Weighted Anderson clusters for the spin-(½, 3/2) Heisenberg cross-coupled ladder

Each cell n ∈ ℤ has spins aₙ and bₙ of lengths ½ and 3/2 (ħ = 1), and

H = Σₙ [aₙ·aₙ₊₁ + bₙ·bₙ₊₁ + 0.25 aₙ·bₙ + aₙ·bₙ₊₁ + bₙ·aₙ₊₁].

Bound the ground-state energy per cell, e, by sharing each coupling among its copies in a finite cluster, equally and then optimally.

Gaps come from the printed, rounded bounds.

If the translates of K add up to H, then e is at least K's lowest level. All bounds are verified and rounded outwards. On the consecutive sites b₁, a₂, b₂, a₃, b₃, a₄ (written b₁…a₄), equal shares give

K = (1/2) (a₂·a₃ + a₃·a₄ + b₁·b₂ + b₂·b₃) + (1/8) (a₂·b₂ + a₃·b₃) + a₂·b₃ + (1/3) (b₁·a₂ + b₂·a₃ + b₃·a₄).

The lowest sectors of K begin at −4.289 for total spin 0 (8 multiplets), −5.073 for 1 (21), −4.375 for 2 (25) and −3.106 for 3 (20). So e ≥ −5.073.

The lowest multiplet has ⟨a₂·a₃⟩ = −0.27 and ⟨a₃·a₄⟩ = −0.46; ⟨b₁·b₂⟩ = −3.03 and ⟨b₂·b₃⟩ = −2.80; ⟨b₁·a₂⟩ = −0.76, ⟨b₂·a₃⟩ = −0.82 and ⟨b₃·a₄⟩ = −0.95. To first order, moving part of a positive coupling to a copy with a higher mean raises the level. Optimizing and rounding gives

K = a₂·a₃ + 0.5 b₁·b₂ + 0.5 b₂·b₃ + 0.5 a₂·b₂ − 0.25 a₃·b₃ + a₂·b₃ + 0.75 b₁·a₂ + 0.25 b₂·a₃.

The lowest sectors of K begin at −3.923 for total spin 0, −4.982 for 1, −4.982 for 2 and −3.842 for 3. So e ≥ −4.982. These shares leave a₄ out altogether.

Matrix-product states of bond dimension χ give e ≤ −4.262 (χ = 2), −4.472 (χ = 4), −4.557 (χ = 8), −4.568 (χ = 16), −4.572 (χ = 32) and −4.573 (χ = 48). For 7 of the 11 clusters tried, picked by their results, the table has the lower bound with equal shares, that level's total spin, and the bound with optimized shares. A gap is the distance to −4.573 as a fraction of |e| ≈ 4.573.

cluster | spins | states | equal shares | total spin | gap | optimized | gap | time
a₁…b₂ | 4 | 64 | −5.8125 | 0 | 27% | −5.8125 | 27% | 0.02 s
b₁…b₃ | 5 | 256 | −4.991 | 3/2 | 9.1% | −4.979 | 8.9% | 0.05 s
a₁…b₃ | 6 | 512 | −4.8125 | 2 | 5.2% | −4.8125 | 5.2% | 0.03 s
a₁…a₄ | 7 | 1024 | −4.863 | 3/2 | 6.3% | −4.813 | 5.2% | 0.3 s
a₁…b₄ | 8 | 4096 | −4.887 | 0 | 6.9% | −4.813 | 5.2% | 0.9 s
a₁…a₅ | 9 | 8192 | −4.859 | ½ | 6.3% | −4.780 | 4.5% | 3 s
b₁…b₅ | 9 | 16384 | −4.767 | 3/2 | 4.2% | −4.714 | 3.1% | 3 s

So −4.714 ≤ e ≤ −4.573. The lower bound comes from the row b₁…b₅, by a separate certificate that is not printed. On a₁…a₄ optimizing gains 0.050. With the rest kept equal, reweighting aₙ·aₙ₊₁, bₙ·bₙ₊₁, aₙ·bₙ₊₁ and bₙ·aₙ₊₁ alone recovers over 99.9% of the unrounded gain; aₙ·bₙ alone, 5% (separate gains need not add up).

On b₁…b₅, the rounded shares below, listed from left to right, prove e ≥ −4.715. This cluster's −4.714 in the table above uses the shares before rounding. At the optimum, some state of the lowest level gives all copies of a term one mean. The means are uncertified.

term | copies' means at equal shares | new shares | common mean at the optimum | trial state
aₙ·aₙ₊₁ | −0.30, −0.29, −0.33 | 0.35, 0.45, 0.2 | −0.307 | −0.298
bₙ·bₙ₊₁ | −3.03, −2.69, −2.59, −2.87 | 0.12, 0.31, 0.37, 0.2 | −2.756 | −2.678
aₙ·bₙ | 0.75, 0.75, 0.75, 0.75 | 0.47, −0.63, 0.37, 0.04 | 0.750 | 0.750
aₙ·bₙ₊₁ | −0.95, −0.92, −1.00 | 0.33, 0.46, 0.21 | −0.938 | −0.893
bₙ·aₙ₊₁ | −0.94, −0.85, −0.82, −0.96 | 0.13, 0.32, 0.37, 0.18 | −0.900 | −0.893

Periodic rings have the uncertified energies per cell −4.8125 for 4 cells (below [−4.714, −4.573]) and −4.0403 for 5 (above).

With coupling J on aₙ·aₙ₊₁, bₙ·bₙ₊₁, aₙ·bₙ₊₁ and bₙ·aₙ₊₁, the cluster b₁…a₄ has these rounded best shares. The upper bounds use χ ≤ 16.

J | equal-share bound | shares of aₙ·aₙ₊₁ | bₙ·bₙ₊₁ | aₙ·bₙ | bₙ·aₙ₊₁ | e ≥ | e ≤
0.25 | −1.139 | 0.25, 0 | 0.12, 0.13 | 0.11, 0.14 | 0.15, 0.1, 0 | −1.107 | −1.001
0.5 | −2.448 | 0.5, 0 | 0.25, 0.25 | 0.25, 0 | 0.35, 0.15, 0 | −2.398 | −2.190
1.5 | −7.699 | 1.5, 0 | 0.75, 0.75 | 1, −0.75 | 1, 0.5, 0 | −7.570 | −6.946
2 | −10.325 | 1.75, 0.25 | 1, 1 | 1.5, −1.25 | 1.5, 0.5, 0 | −10.155 | −9.324